The 1⁺ sectors of Ps₂, or an equal-mass biexciton

Two holes (1, 2) of charge +1 and mass 1 and two electrons (3, 4) of charge −1 and mass 1 move in continuous three-dimensional space, with H = Σ pᵢ²/2mᵢ + Σᵢ<ⱼ qᵢqⱼ/rᵢⱼ, ħ = 1 and zero total momentum. The orbital function has L = 1 and even parity. A sector is named by its signs under exchange of the holes and of the electrons, +1 for a spin singlet and −1 for a triplet. The exchange C of 1 with 3 and 2 with 4 maps (+1, −1) to (−1, +1), and splits each of the others in two. Where does each sector's continuum start, and can levels be proved to lie below it?

Bounds are rounded outwards (lower ones down, upper ones up).

A trial energy proves binding if it's below the lowest breakup that the sector's symmetry allows. An exciton has the reduced mass 1/2, levels at (−1/4)/n², and ⟨r⟩ = 3.00 in 1s. Two s excitons have L = 1 only with odd parity, so here one must have angular momentum of its own. Excitons in different states can be combined with any signs. C multiplies by their internal parities. A verified local energy (Barta) puts both trions above −0.2638, which is higher than any threshold below.

The trial functions are sums of 1, 4, 12, 35, 100 and 300 correlated Gaussians times a cross product, projected on each sector, optimized under a growing cap on their widths and evaluated in ball arithmetic. A last basis of 450 is optimized for four levels. Mean distances are uncertified.

Sector (+1, +1, C = +1): the threshold is 1s + 3d, at (−1/4)(1 + 1/9) = −5/18 ≈ −0.27778.
Upper bounds: −0.23581, −0.27329, −0.27702, −0.27755, −0.27764, −0.27775 (65 s).
Four Ritz values: −0.27776, −0.27774, −0.27771, −0.27765.
The best, −0.27776, isn't below the threshold, which neither proves nor excludes binding.

Sector (+1, +1, C = −1): the threshold is 1s + 2p, at (−1/4)(1 + 1/4) = −5/16 ≈ −0.31250.
Upper bounds: −0.27114, −0.30904, −0.31206, −0.31240, −0.31240, −0.31248 (60 s).
Four Ritz values: −0.31249, −0.31248, −0.31246, −0.31243.
The best, −0.31249, isn't below the threshold, which neither proves nor excludes binding.

Sector (−1, +1): the threshold is 1s + 2p, at (−1/4)(1 + 1/4) = −5/16 ≈ −0.31250.
Upper bounds: −0.27084, −0.30897, −0.31204, −0.31239, −0.31247, −0.31248 (42 s).
Four Ritz values: −0.31249, −0.31248, −0.31245, −0.31242.
The best, −0.31249, isn't below the threshold, which neither proves nor excludes binding.

Sector (−1, −1, C = +1): the threshold is 1s + 3d, at (−1/4)(1 + 1/9) = −5/18 ≈ −0.27778.
Upper bounds: −0.23555, −0.27406, −0.27707, −0.27713, −0.27765, −0.27775 (45 s).
Four Ritz values: −0.27776, −0.27774, −0.27770, −0.27764.
The best, −0.27776, isn't below the threshold, which neither proves nor excludes binding.

Sector (−1, −1, C = −1): the threshold is 1s + 2p, at (−1/4)(1 + 1/4) = −5/16 ≈ −0.31250.
Upper bounds: −0.26755, −0.30906, −0.31207, −0.31239, −0.31242, −0.31248 (64 s).
Four Ritz values: −0.31249, −0.31248, −0.31246, −0.31243.
The best, −0.31249, isn't below the threshold, which neither proves nor excludes binding.